Temple's bound for H₆⁵⁺ as a piece of the triangular lattice

Nuclei 1–6, each of charge 1, are fixed in the xy plane at (0,2), (2,0), (2,2), (3,1), (4,2) and (6,2), with x in units of 2 and y in units of 2√3. An electron in ℝ³, at distances r₁, …, r₆ from them, has H = −½Δ − 1/r₁ − … − 1/r₆ in atomic units. We enclose its ground energy E from a trial function's mean ⟨H⟩ and variance σ².

Bounds are rounded outwards (lower ones down, upper ones up), and gaps come from the printed numbers. Each basis's ⟨H⟩ and Eckart's numerator are rounded up, and ρ and Eckart's denominator down.

The point group is Cs, and no two sites are equivalent. The distances, which the sums use unrounded, are
site | to 1 | to 2 | to 3 | to 4 | to 5 | to 6 | others' charge/distance, summed | ⟨H⟩ in its 1s orbital
1 | 0 | 8 | 4 | 6.93 | 8 | 12 | 0.728 | −1.23
2 | 8 | 0 | 6.93 | 4 | 8 | 10.6 | 0.739 | −1.24
3 | 4 | 6.93 | 0 | 4 | 4 | 8 | 1.02 | −1.52
4 | 6.93 | 4 | 4 | 0 | 4 | 6.93 | 1.04 | −1.54
5 | 8 | 8 | 4 | 4 | 0 | 4 | 1.00 | −1.50
6 | 12 | 10.6 | 8 | 6.93 | 4 | 0 | 0.697 | −1.20

The ground state has no node, so the group leaves it unchanged, and all trial functions below are invariant too. If ρ is at most the next level of that symmetry, then ⟨(H−E)(H−ρ)⟩ ≥ 0, so E ≥ ⟨H⟩ − σ²/(ρ − ⟨H⟩) once ⟨H⟩ < ρ. Birman–Schwinger with N Sturmian shells on each of the 6 sites and a bounded tail certifies these floors under the first three such levels:
N | lowest | second | third | time
2 | −3.56 | −3.56 | −3.56 | 40 ms
4 | −2.05 | −2.02 | −2.02 | 50 ms
6 | −1.72 | −1.65 | −1.64 | 0.2 s
8 | −1.65 | −1.54 | −1.53 | 1.2 s
10 | −1.626 | −1.503 | −1.493 | 6.9 s
So take ρ = −1.51.

As a first trial function u, add up
e^(−0.6r₁²);
e^(−0.6r₂²);
e^(−0.08r₃²) + 8e^(−0.6r₃²);
2e^(−0.08r₄²) + 10e^(−0.6r₄²);
e^(−0.08r₅²) + 7e^(−0.6r₅²).
With T = −½Δ and V = T − H, normalized u has ⟨T⟩ = 0.3460, ⟨V⟩ = 1.8904, ‖Tu‖² = 0.430, 2⟨Tu,Vu⟩ = 1.909 and ⟨V²⟩ = 4.167. So ⟨H⟩ is in [−1.5445, −1.5444] and σ² = ‖Hu‖² − ⟨H⟩² ≈ 0.430 − 1.909 + 4.167 − 2.385, from unrounded integrals, is at most 0.303, which gives E ≥ −1.5445 − 0.303/0.0344 ≥ −10.4.

Now give each site Gaussians with exponents 0.015×2.5ʲ, j = 0–31 for s, 1–10 for p, 1–6 for d and 2–4 for f, and keep their combinations of that symmetry; the interval integrals take 22 s. Temple uses the Ritz vector, and Lehmann's bound is Temple's maximized over the basis, which grows in j or in angular momentum, whichever gives the smaller σ². The split is the percentage of σ² within 0.15 of a site, from 0.15 to 1.5, and beyond 1.5 (uncertified).
basis | size | ⟨H⟩ | σ² ≤ | split | Temple | Lehmann | its gap/(−E)
s, j≤3 | 24 | −1.533 | 0.215 | 36/52/12 | −10.89 | −10.63 | 566%
sp, j≤3 | 60 | −1.550 | 0.192 | 39/53/8 | −6.35 | −6.04 | 279%
sp, j≤6 | 114 | −1.604 | 0.182 | 86/13/1 | −3.55 | −3.14 | 96%
sp, j≤10 | 186 | −1.607 | 0.0405 | 95/2/3 | −2.03 | −1.99 | 24%
sp, j≤15 | 216 | −1.6072 | 0.00599 | 67/10/23 | −1.669 | −1.666 | 3.7%
sp, j≤20 | 246 | −1.6072 | 0.00249 | 21/23/56 | −1.633 | −1.630 | 1.4%
spd, j≤20 | 354 | −1.60825 | 0.000543 | 76/6/18 | −1.6138 | −1.6135 | 0.33%
spd, j≤25 | 384 | −1.60825 | 0.000174 | 25/20/55 | −1.6101 | −1.6098 | 0.096%
spdf, j≤25 | 456 | −1.608288 | 7.21×10⁻⁵ | 58/15/27 | −1.60903 | −1.60894 | 0.041%
spdf, j≤31 | 492 | −1.608288 | 3.33×10⁻⁵ | 10/32/58 | −1.60863 | −1.60855 | 0.016%
In the last row Temple's bound is 3.33×10⁻⁵/0.0983 ≈ 0.00034 under ⟨H⟩, and beats the Sturmian floor −1.626.

Raising the top exponent from 143 to 13970 divides σ² by 6.8 and lifts Temple's bound by 0.36, while the unrounded ⟨H⟩ moves by 1×10⁻⁵. A missing cusp costs variance in proportion to (charge × ψ)² at the site. The best ψ has |ψ| = 0.019 at {1}, |ψ| = 0.024 at {2}, |ψ| = 0.29 at {3}, |ψ| = 0.35 at {4}, |ψ| = 0.24 at {5} and |ψ| = 0.014 at {6}, which, counting every site, predicts shares of <1%, <1%, 32%, 46%, 22% and <1%; within 0.15 of the sites, the row sp, j≤10 has <1%, <1%, 32%, 45%, 22% and <1%.

Leaving out some of the 492 functions moves the two unrounded bounds as follows:
left out | ⟨H⟩ rises by | Lehmann falls by
j>10 | 1.0×10⁻⁵ | 0.35
exponents up to 0.0375 | 3.6×10⁻⁷ | 1.3×10⁻⁵
p | 0.0018 | 0.031
d | 0.00080 | 0.013
f | 3.7×10⁻⁵ | 0.00085
those on {1} | 0.00012 | 0.00085
those on {2} | 0.00018 | 0.0012
those on {3} | 0.018 | 0.026
those on {4} | 0.027 | 0.040
those on {5} | 0.013 | 0.020
those on {6} | 5.9×10⁻⁵ | 0.00050

The second level's floor from N = 6, −1.65, is under E itself and can't serve as ρ. With ρ = −1.54 from N = 8, Temple's last gap would be 0.00049 in place of 0.00034. Lehmann's method can't use the third floor, −1.50, as the second Ritz value, −1.476, isn't clearly under it. By Eckart's inequality, at most (⟨H⟩ − E)/(ρ − E) ≤ 0.00027/0.0985 ≤ 0.0028 of the last Ritz vector's squared norm lies outside the true state. Altogether −1.60855 ≤ E ≤ −1.608288.